Ground-state bootstrap of a Fermi–Pasta–Ulam–Tsingou chain with fixed ends

On the whole of ℝ³, with ħ = 1, H = ½(p_x² + p_y² + p_z²) + V and
  V = −0.5[x² + (y − x)² + (z − y)² + z²] + 0.25[x³ + (y − x)³ + (z − y)³ − z³] + 0.5[x⁴ + (y − x)⁴ + (z − y)⁴ + z⁴] + 0.5(x² + y² + z²).
Bound the ground energy E₀ on both sides.

Bounds, including derived ones, are rounded outwards (lower ones down, upper ones up). Widths, growth factors and percentages come from the printed numbers.

Expanded, V = x⁴ − 2x³y + 3x²y² − 2xy³ + y⁴ − 2y³z + 3y²z² − 2yz³ + z⁴ + 0.75x²y − 0.75xy² + 0.75y²z − 0.75yz² − 0.5x² + xy − 0.5y² + yz − 0.5z². The ground state is invariant under (x, y, z) → (−z, −y, −x). The partial derivatives of V are
  V_x = 4x³ − 6x²y + 6xy² − 2y³ + 1.5xy − 0.75y² − x + y
  V_y = −2x³ + 6x²y − 6xy² + 4y³ − 6y²z + 6yz² − 2z³ + 0.75x² − 1.5xy + 1.5yz − 0.75z² + x − y + z
  V_z = −2y³ + 6y²z − 6yz² + 4z³ + 0.75y² − 1.5yz + y − z
Stationarity, ⟨[H, O]⟩ = 0, gives
  O = xp_x: ⟨p_x²⟩ = 4⟨x⁴⟩ − 6⟨x³y⟩ + 6⟨x²y²⟩ − 2⟨xy³⟩ + 1.5⟨x²y⟩ − 0.75⟨xy²⟩ − ⟨x²⟩ + ⟨xy⟩
  O = yp_y: ⟨p_y²⟩ = −2⟨x³y⟩ + 6⟨x²y²⟩ − 6⟨xy³⟩ + 4⟨y⁴⟩ − 6⟨y³z⟩ + 6⟨y²z²⟩ − 2⟨yz³⟩ + 0.75⟨x²y⟩ − 1.5⟨xy²⟩ + 1.5⟨y²z⟩ − 0.75⟨yz²⟩ + ⟨xy⟩ − ⟨y²⟩ + ⟨yz⟩
  O = p_x: 4⟨x³⟩ − 6⟨x²y⟩ + 6⟨xy²⟩ − 2⟨y³⟩ + 1.5⟨xy⟩ − 0.75⟨y²⟩ − ⟨x⟩ + ⟨y⟩ = 0
  O = xp_y − yp_x: −2⟨x⁴⟩ + 2⟨x³y⟩ − 2⟨xy³⟩ − 6⟨xy²z⟩ + 6⟨xyz²⟩ − 2⟨xz³⟩ + 2⟨y⁴⟩ + 0.75⟨x³⟩ − 1.5⟨x²y⟩ − 1.5⟨xy²⟩ + 1.5⟨xyz⟩ − 0.75⟨xz²⟩ + 0.75⟨y³⟩ + ⟨x²⟩ + ⟨xz⟩ − ⟨y²⟩ = 0
  O = yp_z − zp_y: 2⟨x³z⟩ − 6⟨x²yz⟩ + 6⟨xy²z⟩ − 2⟨y⁴⟩ + 2⟨y³z⟩ − 2⟨yz³⟩ + 2⟨z⁴⟩ − 0.75⟨x²z⟩ + 1.5⟨xyz⟩ + 0.75⟨y³⟩ − 1.5⟨y²z⟩ − 1.5⟨yz²⟩ + 0.75⟨z³⟩ − ⟨xz⟩ + ⟨y²⟩ − ⟨z²⟩ = 0
So E₀ = ⟨ε⟩, with ε = 3x⁴ − 6x³y + 9x²y² − 6xy³ + 3y⁴ − 6y³z + 9y²z² − 6yz³ + 3z⁴ + 1.875x²y − 1.875xy² + 1.875y²z − 1.875yz² − x² + 2xy − y² + 2yz − z².

Every state has ⟨O†O⟩ ≥ 0, and the ground state also has ⟨O†[H, O]⟩ ≥ 0, as O cannot lower its energy. For O = ∂_x + W, with a polynomial W, these are ⟨P⟩ ≥ 0 and ⟨N⟩ ≥ 0, where
  P = xV_x + W² − W_x, N = ½V_xx − 2WV_x + 0.5|∇W|², and likewise in the other variables.

From below:
  O = ∂_x − 0.1 + 1.1x − 0.2y + 0.2x² + 0.1xy: P₁ = 4.04x⁴ − 5.96x³y + 6.01x²y² − 2xy³ + 0.44x³ + 1.64x²y − 0.79xy² + 0.17x² + 0.54xy + 0.04y² − 0.62x − 0.06y − 1.09
  O = ∂_y − 0.2x + 1.4y − 0.2z + 0.3x² − 0.4xy + 0.4yz − 0.3z²: P₂ = 0.09x⁴ − 2.24x³y + 6.16x²y² + 0.24x²yz − 0.18x²z² − 6xy³ − 0.32xy²z + 0.24xyz² + 4y⁴ − 6y³z + 6.16y²z² − 2.24yz³ + 0.09z⁴ − 0.12x³ + 1.75x²y − 0.12x²z − 2.62xy² + 0.12xz² + 2.62y²z − 1.75yz² + 0.12z³ + 0.04x² + 0.44xy + 0.08xz + 0.96y² + 0.44yz + 0.04z² + 0.4x − 0.4z − 1.4
  O = ∂_z + 0.1 − 0.2y + 1.1z − 0.1yz − 0.2z²: P₃ = −2y³z + 6.01y²z² − 5.96yz³ + 4.04z⁴ + 0.79y²z − 1.64yz² − 0.44z³ + 0.04y² + 0.54yz + 0.17z² + 0.06y + 0.62z − 1.09
  ε − 0.5P₁ − 0.5P₂ − 0.5P₃ = 0.935x⁴ − 1.9x³y + 2.915x²y² − 0.12x²yz + 0.09x²z² − 2xy³ + 0.16xy²z − 0.12xyz² + y⁴ − 2y³z + 2.915y²z² − 1.9yz³ + 0.935z⁴ − 0.16x³ + 0.18x²y + 0.06x²z − 0.17xy² − 0.06xz² + 0.17y²z − 0.18yz² + 0.16z³ − 1.105x² + 1.51xy − 0.04xz − 1.52y² + 1.51yz − 1.105z² + 0.11x − 0.11z + 1.79
This equals 1 + vᵀGv, where the positive pivots of G's Gaussian elimination show that it is a sum of squares:
  v = (z², yz, y², xy, x², z, x, 1), G = [0.935, −0.95, 0.49, −0.06, 0.045, 0.08, −0.03, −0.57; −0.95, 1.935, −1, 0.08, −0.06, −0.09, 0.1, 0.755; 0.49, −1, 1, −1, 0.49, 0.085, −0.085, −0.76; −0.06, 0.08, −1, 1.935, −0.95, −0.1, 0.09, 0.755; 0.045, −0.06, 0.49, −0.95, 0.935, 0.03, −0.08, −0.57; 0.08, −0.09, 0.085, −0.1, 0.03, 0.035, −0.02, −0.055; −0.03, 0.1, −0.085, 0.09, −0.08, −0.02, 0.035, 0.055; −0.57, 0.755, −0.76, 0.755, −0.57, −0.055, 0.055, 0.79], pivots ≈ 0.94, 0.97, 0.48, 0.029, 0.45, 0.011, 0.010, 0.011
Hence E₀ ≥ 1.

From above:
  O = ∂_x + 3x: N₄ = −24x⁴ + 36x³y − 36x²y² + 12xy³ − 9x²y + 4.5xy² + 12x² − 12xy + 3y² + 0.75y + 4
  O = ∂_y + 3.3y: N₅ = 13.2x³y − 39.6x²y² + 39.6xy³ − 26.4y⁴ + 39.6y³z − 39.6y²z² + 13.2yz³ − 4.95x²y + 9.9xy² − 9.9y²z + 4.95yz² + 3x² − 12.6xy + 12.6y² − 12.6yz + 3z² − 0.75x + 0.75z + 4.945
  O = ∂_z + 3z: N₆ = 12y³z − 36y²z² + 36yz³ − 24z⁴ − 4.5y²z + 9yz² + 3y² − 12yz + 12z² − 0.75y + 4
  −ε − 0.16N₄ − 0.15N₅ − 0.16N₆ − 0.03V_x + 0.03V_z = 0.84x⁴ − 1.74x³y + 2.7x²y² − 1.86xy³ + 0.96y⁴ − 1.86y³z + 2.7y²z² − 1.74yz³ + 0.84z⁴ − 0.12x³ + 0.4875x²y − 0.51xy² + 0.51y²z − 0.4875yz² + 0.12z³ − 1.37x² + 1.765xy − 1.805y² + 1.765yz − 1.37z² + 0.1425x − 0.1425z − 2.02175
This is −3.3 plus a sum of squares, whose exact Gram matrix has size 9.
Hence E₀ ≤ 3.3.

Give weight 1 to x, y and z and weight 2 to each momentum. Both conditions, for all O up to a total weight, and stationarity, for products of two such O, form a semidefinite program in the moments. Its least and greatest ⟨H⟩ bound E₀, and its duals are checked exactly. The width between the bounds is relative to the zero-point energy, E₀ − min V ≈ 2.08.

constraints | free moments | lower | upper | width | seconds
⟨V⟩ with position moments only | 18 | −0.2062 | none | — | 0.02
weight 2, without ⟨O†[H, O]⟩ ≥ 0 | 16 | 1.10 | none | — | 0.02
weight 2 (13 operators) | 24 | 1.10 | 2.95 | 0.89 | 0.05
weight 3 (32 operators) | 68 | 1.8672 | 1.975 | 0.052 | 0.3
weight 4 (71 operators) | 135 | 1.876170 | 1.8782 | 9.8×10⁻⁴ | 3
weight 5 (140 operators) | 274 | 1.87624553 | 1.8762512 | 2.7×10⁻⁶ | 46

Trial states give E₀ ≤ 2.02 (Hartree product) and E₀ ≤ 1.87624595 (24 oscillator states a variable). The bootstrap's upper bound passes the first at weight 3.

With constraints left out at weight 3, each bound's distance from the opposite end of the best interval, [1.87624553, 1.87624595], grows by the factor in brackets:

restriction | lower | upper
momenta appear in no product | 1.855 (×2.3) | 2.78 (×9.2)
no O above weight 2 mixes variables | 1.61 (×29) | 2.37 (×5.0)
no O above weight 2 mixes three variables | 1.8667 (×1.1) | 1.976 (×1.0)
⟨O†[H, O]⟩ ≥ 0 only to weight 2, stationarity kept | 1.10 (×86) | 2.95 (×11)
no O of weight 3 acts on y | 1.52 (×39) | 2.53 (×6.6)

The same constraints bound other means. The further columns are uncertified.

mean of | certified at weight 3 | a loose optimum at weight 2, without ⟨O†[H, O]⟩ ≥ 0 | Hartree product state
x | [0.008, 0.052] | 0.032 | 0.052
x² | [0.298, 0.322] | 0.45 | 0.28
y² | [0.284, 0.312] | 0.38 | 0.23
xy | [0.061, 0.079] | 0.068 | 0 within 10⁻⁴
xz | [0.009, 0.038] | 0.028 | −0.0027
x⁴ | [0.258, 0.283] | 0.22 | 0.21
p_x² | [0.874, 0.927] | 0.57 | 0.93

The covariance of x and y is in [0.061, 0.079], so they are correlated. A Gaussian with variances 0.26, 0.23 and 0.26, centred at (0.05, 0, −0.05), gives E₀ ≤ 2.045, above the best upper bound by 8.1% of the zero-point energy. The harmonic approximation min V + ½Σω, with min V ≈ −0.206 and ω ≈ 0.79, 1.65, 2.32, gives 2.174, which is provably too high.